Bounds on ground-state correlations in the infinite-U Hubbard model on the Lieb lattice at n = 7/9

Spin-½ electrons move on an infinite two-dimensional lattice with sites A, B and C in each cell, and the operators c are projected so that no site is doubly occupied. Each cell's bonds, with the far end's cell offset in brackets, are A–B, A–C, B–A(1,0), C–A(0,1). Coordination numbers are 4 for A, and 2 for B and C.

  H = −Σ_bonds t T_ij,

with T_ij = Σ_σ (c†_iσ c_jσ + h.c.) and n_i = n_i↑ + n_i↓. Here t = 1. There are n = 7/9 electrons per site, or 7/3 per cell, and e is the ground-state energy per site. What can be proved about ⟨S(A00)·S(B00)⟩ and ⟨T(A00,B00)⟩, with S_i the spin at i, and about other local means, in any ground state averaged over the translations and point symmetries of H? Sites are named by position, so B10 is site B of cell (1,0).

Bounds and proved ranges are rounded outwards (lower ends down, upper ends up), and a tiny safety margin can shift even round values. Percentages and ratios come from the printed numbers.

Averaging also over spin rotations changes none of the means bounded here. The state's expectation values (moments) have the given density, and obey four more kinds of constraint. Minimizing and maximizing a mean over all symmetric moments that do so is a semidefinite program, whose dual certifies the range.

Positivity: ⟨O†O⟩ ≥ 0 for every O on one bond, and for all linear combinations of the following. Operators are taken from windows: those of radius 0 to 3, counted in bonds, around the sites A00 B00 hold 2, 6, 12 and 24 sites. The largest supplies c_i. That of radius 2 supplies S_i; n_i; c†_i c_j; c_i c_j; ñ_i c_j; S_i c_j; S_i S_j. Here a pair i, j is a bond; ñ_i = n_i − 2/3. Adjoints and all spin components are included. Positivity is also imposed for all O on the sites B01 C10 A11 B11 C11. These involve 714 moments and give e ≥ −0.5540.

Energy: a ground state lies below every trial state. Uncorrelated sites, filled at random, have energy 0. A Fermi sea with one fixed spin direction on each site (a net spin of 0.39 per site) gives e ≤ −0.4989. Separate strips holding 11/12 of the bonds, in matrix-product states of bond dimension 50, give e ≤ −0.4818. So the moments' energy is held below −0.4989.

Stationarity: ⟨[H, O]⟩ = 0 for every number-conserving O. A search among O of low degree gave 13 independent equations with no new moments, raising the bound to −0.5537. An example follows. We write S_ij = ½ c†_i σ c_j + h.c. (σ being the Pauli matrices).
O = Σ_σ c†_iσ c_jσ − h.c., with i = B10, j = A10, gives after merging equivalent terms
  −2⟨n(A10)⟩ + 2⟨n(B10)⟩ + 2⟨T(B10,C10)⟩ − ⟨T(A10,A20)⟩ + ⟨T(B00,B10)⟩ − ⟨n(A10) T(B10,C10)⟩ + 4⟨S(A10)·S(B10,C10)⟩ + 0.5⟨n(B10) T(A10,A20)⟩ − 2⟨S(B10)·S(A10,A20)⟩ − 0.5⟨n(A10) T(B00,B10)⟩ + 2⟨S(A10)·S(B00,B10)⟩ = 0.
Without stationarity, the moments found at the lowest and highest ⟨S(A00)·S(B00)⟩ make it −0.29 and −0.55.

Stability: the state is a ground state of H − μN for some chemical potential μ, so ⟨O†[H − μN, O]⟩ ≥ 0. This is imposed for linear combinations of one-site operators from the window of radius 2. Since μ is unknown, they have to conserve N. For Hermitian O it is the sum rule ⟨[O, [H, O]]⟩ ≥ 0:
  O = n(A00) gives 4⟨T(A00,B00)⟩ ≥ 0.

The table has the proved ranges as constraints are added, and then as some are weakened again.
constraints | ⟨S(A00)·S(B00)⟩ | ⟨T(A00,B00)⟩ | seconds
single bonds and energy | −0.452 to 0.151 | 0.3741 to 0.4715 | <0.1
positivity and energy | −0.190 to 0.144 | 0.3741 to 0.4155 | 3
+ stationarity | −0.187 to 0.135 | 0.3741 to 0.4153 | 3
+ stability | −0.187 to 0.135 | 0.3741 to 0.4153 | 3
no energy ceiling | −0.292 to 0.195 | −0.0001 to 0.4153 | 2
no energy ceiling and no stability | −0.292 to 0.195 | −0.4153 to 0.4153 | 3
For ⟨S(A00)·S(B00)⟩, stationarity narrows the range by 3.6%. With no ceiling it is 1.5 times as wide. For ⟨T(A00,B00)⟩, stationarity narrows the range hardly at all. With no ceiling it is 10 times as wide, and there stability cuts 50% of the range.

With all constraints, the proved ranges are these, beside uncertified values.
mean | bonds apart | proved range | best trial state
⟨n(A00)⟩ | 0 | 0.610 to 0.723 | 0.667
⟨n(B00)⟩ | 0 | 0.805 to 0.862 | 0.833
⟨T(A00,B00)⟩ | 1 | 0.3741 to 0.4153 | 0.3742
⟨T(A00,A01)⟩ | 2 | −0.380 to 0.312 | −0.188
⟨T(B00,B10)⟩ | 2 | −0.378 to 0.366 | −0.193
⟨T(B00,C00)⟩ | 2 | −0.296 to 0.237 | −0.164
⟨S(A00)·S(B00)⟩ | 1 | −0.187 to 0.135 | 0.130
⟨S(A00)·S(A01)⟩ | 2 | −0.362 to 0.250 | 0.109
⟨S(B00)·S(B10)⟩ | 2 | −0.546 to 0.186 | 0.171
⟨S(B00)·S(C00)⟩ | 2 | −0.365 to 0.183 | 0.172
⟨n(A00) n(B00)⟩ | 1 | 0.481 to 0.566 | 0.521
⟨n(B00) n(C00)⟩ | 2 | 0.618 to 0.738 | 0.688
⟨n(B00) n(B10)⟩ | 2 | 0.613 to 0.744 | 0.685
⟨n(A00) n(A01)⟩ | 2 | 0.293 to 0.544 | 0.436

The sign of the spin correlation is left open for ⟨S(A00)·S(B00)⟩, ⟨S(A00)·S(A01)⟩, ⟨S(B00)·S(B10)⟩ and ⟨S(B00)·S(C00)⟩. The ranges prove, for instance, ⟨n(B00)⟩ > ⟨n(A00)⟩, ⟨n(B00) n(C00)⟩ > ⟨n(A00) n(A01)⟩ and ⟨n(B00) n(B10)⟩ > ⟨n(A00) n(A01)⟩. The energy itself is known to 11% of the 0.4989 gained over the uncorrelated sites: −0.5537 ≤ e ≤ −0.4989.